A conformal image of the disc, of degree 7 and with twofold symmetry

The region is the image of |z| < 1 under f = z + z³/3 + z⁵/15 + z⁷/21. Bound the lowest eigenvalue λ of the continuum −∇² with a hard wall.

Bounds are rounded outwards (lower ones down, upper ones up). Gaps and percentages come from the printed bounds.

Here f′ = 1 + z² + z⁴/3 + z⁶/3. As (1 − z²)f′ = 1 − 2z⁴/3 − z⁸/3 has a positive real part, f is close-to-convex and so one-to-one (Kaplan). Pulled back to the disc, with z = r exp(iθ), the problem is −∇²ψ = λ|f′|²ψ. The area is π(1 + 1/3 + 1/45 + 1/63) ≤ 1.37143π, so with j = 2.4048255…, Faber–Krahn gives λ ≥ j²/1.37143 ≥ 4.216. The trial state 1 − r² gives λ ≤ 1/(1/6 + 1/60 + 1/1890 + 1/4536) ≤ 5.433. The torsion function solves −∇²w₁ = |f′|² term by term:

source | term of w₁ | ∫source×w₁/π
1 | (1 − r²)/4 | 0.147255
r⁴ | (1 − r⁶)/36 | 0.025827
r⁸/9 | (1 − r¹⁰)/900 | 0.001177
r¹²/9 | (1 − r¹⁴)/1764 | 0.000640
2r² × cos 2θ | (r² − r⁴)/6 × cos 2θ | 9/560
2r⁶/3 × cos 2θ | (r² − r⁸)/90 × cos 2θ | 11/5040
2r¹⁰/9 × cos 2θ | (r² − r¹²)/630 × cos 2θ | 0.000394
2r⁴/3 × cos 4θ | (r⁴ − r⁶)/30 × cos 4θ | 0.000569
2r⁸/3 × cos 4θ | (r⁴ − r¹⁰)/126 × cos 4θ | 0.000312
2r⁶/3 × cos 6θ | (r⁶ − r⁸)/42 × cos 6θ | 1/7056

The last column adds up to m₁ ≤ 0.19457. The disc with the same torsional rigidity πm₁ has a lower level (Kohler-Jobin), so λ ≥ j²/√(8m₁) ≥ 4.6353. Iterate −∇²wₙ₊₁ = |f′|²wₙ exactly, with mₙ = ∫|f′|²wₙ/π and m₀ = area/π. Then wₙ has the energy m₂ₙ₋₁/m₂ₙ, an upper bound, and the variance m₂ₙ₋₂/m₂ₙ − (m₂ₙ₋₁/m₂ₙ)². From below, Payne–Rayner's (∫ψ)² ≥ (4π/λ)∫ψ² gives λ²ⁿ⁺¹ ≥ 4/m₂ₙ, and Temple can use λ₂ ≥ 8.43, twice Faber–Krahn's bound (Krahn–Szegő).

n | m₂ₙ₋₁ | m₂ₙ | variance | Payne–Rayner | Temple | upper | Temple's gap/upper | time so far
1 | 0.194570 | 0.0367342 | 9.279 | 4.7752 | 2.335 | 5.297 | 56% | 2 ms
2 | 0.00717199 | 0.00140993 | 0.18 | 4.9042 | 5.033 | 5.087 | 1.1% | 10 ms
3 | 0.000277671 | 5.47127×10⁻⁵ | 0.0133 | 4.9528 | 5.0711 | 5.0751 | 0.079% | 50 ms

The best mixtures of the first two, three and four iterates put λ in [5.048, 5.079], [5.07341, 5.07393] and [5.073892, 5.073895]. Against the last upper bound, Faber–Krahn is 17% too low, and Kohler-Jobin 8.6%.